Partition function of an Ising spin glass on the complete graph of 8 sites

Spins σ = ±1 on sites a to h have H = −ΣJσσ′ over 28 bonds.
J = 1: ab, ac, ae, af, ag, ah, bf, bg, de, dg, dh, eg
J = −1: ad, bc, bd, be, bh, cd, ce, cf, cg, ch, df, ef, eh, fg, fh, gh
Bound ln Z at kT = 2.

Bounds are rounded outwards (lower ones down, upper ones up), and the gaps between them come from the printed numbers.

As a trial state, keep only the tree ab, bf, ce, de, df, eg, fh. Correlations multiply along it, with t = tanh(1/2) = 0.4621, so the other bonds' J⟨σσ⟩ are: ac via bfde, t⁵; ad via bf, t³; ae via bfd, −t⁴; af via b, t²; ag via bfde, −t⁵; ah via bf, −t³; bc via fde, −t⁴; bd via f, t²; be via fd, t³; bg via fde, −t⁴; bh via f, t²; cd via e, t²; cf via ed, −t³; cg via e, t²; ch via edf, t⁴; dg via e, t²; dh via f, t²; ef via d, t²; eh via df, −t³; fg via de, t³; gh via edf, −t⁴. Gibbs–Bogoliubov adds (8t² − 3t⁴)/T to 8 ln 2 + 7 ln cosh(1/2), so ln Z ≥ 7.171. Retuning the tree's correlations gives 7.799, with df moving most, to −0.86.

If a random tree contains each bond with probability ρ, then H is the mean of tree models with couplings J/ρ, and convexity bounds ln Z from above. With the four trees
ag, be, bg, cg, ch, de, df
af, ah, bf, cd, dh, ef, gh
ac, ad, ae, bc, eg, eh, fh
ab, bd, bh, ce, cf, dg, fg
equally likely, ln Z ≤ 8 ln 2 + 7 ln cosh(2) ≤ 14.821. Over all 262,144 spanning trees, ρ is the effective resistance: 1/4 on every bond. That gives 14.821.

Any n sites can hold Σρ ≤ n − 1, and within that limit the best ρ evens out |J|/ρ. The densest part is the whole graph, with Σ|J| = 28 for seven tree bonds. So ln Z ≤ 8 ln 2 + 7 ln cosh(2) ≤ 14.821, whatever the signs.

Splitting Z by the relative signs of some spins merges them into one, which feels the sum of their fields. Each line bounds one branch's ln Z with its own best ρ, after any constant ΣJσσ′/T among the merged spins.
a = f: field 2b − 2d; 1/2 + 7 ln 2 + 6 ln cosh(19/12) ≤ 10.941
a = −f: field 2c + 2e + 2g + 2h; −1/2 + 7 ln 2 + 6 ln cosh(23/12) ≤ 11.822
a = f = c: field b − 3d − e − g − h; 1/2 + 6 ln 2 + 5 ln cosh(17/10) ≤ 9.8573
a = f = −c: field 3b − d + e + g + h; 1/2 + 6 ln 2 + 5 ln cosh(17/10) ≤ 9.8573
a = −f = c: field −b − d + e + g + h; 1/2 + 6 ln 2 + 5 ln cosh(3/2) ≤ 8.9361
a = −f = −c: field b + d + 3e + 3g + 3h; −3/2 + 6 ln 2 + 5 ln cosh(21/10) ≤ 9.7676
a = f = c = h: field −2d − 2e − 2g; 5 ln 2 + 4 ln cosh(3/2) ≤ 6.888
a = f = c = −h: field 2b − 4d; 1 + 5 ln 2 + ln cosh(2) + ln cosh(3/2) + 2 ln cosh(5/4) ≤ 7.918
a = f = −c = h: field 2b; 1 + 5 ln 2 + 4 ln cosh(1) ≤ 6.201
a = f = −c = −h: field 4b − 2d + 2e + 2g; 5 ln 2 + 4 ln cosh(2) ≤ 8.766
a = −f = c = h: field −2b; 1 + 5 ln 2 + 4 ln cosh(1) ≤ 6.201
a = −f = c = −h: field −2d + 2e + 2g; 5 ln 2 + 4 ln cosh(3/2) ≤ 6.888
a = −f = −c = h: field 2d + 2e + 2g; 5 ln 2 + 4 ln cosh(3/2) ≤ 6.888
a = −f = −c = −h: field 2b + 4e + 4g; −3 + 5 ln 2 + 2 ln cosh(9/4) + ln cosh(2) + ln cosh(3/2) ≤ 5.782
The table sums Z over these branches and those of further splits, giving each its own retuned tree for the lower bound. The spins are picked greedily for the upper bound, in an untimed search. Gaps are relative to ln Z − 8 ln 2, which by enumeration is 2.626.
spins merged | ln Z ≥ | ln Z ≤ | gap | time
af | 7.875 | 12.169 | 164% | 0.1 s
afc | 8.026 | 11.055 | 115% | 0.2 s
afch | 8.126 | 9.504 | 52% | 0.2 s
afchd | 8.154 | 8.898 | 28% | 0.3 s

Of 56 rings of 3 bonds, 32 are frustrated; of 210 rings of 4 bonds, 100 are frustrated. Enumeration gives the levels −12 (×2), −10 (×8), −8 (×14), −6 (×20), … and ln Z = 8.171. Bethe's choice ρ = 1 gives 8.908, which the bounds already show to be too high. At other temperatures, without branching, ln Z is bounded as follows.
T | tree ≥ | exact | reweighted ≤
8 | 5.62 | 5.75 | 6.39
4 | 5.99 | 6.31 | 8.59
1 | 13.07 | 13.22 | 28.70
1/2 | 24.75 | 24.77 | 56.70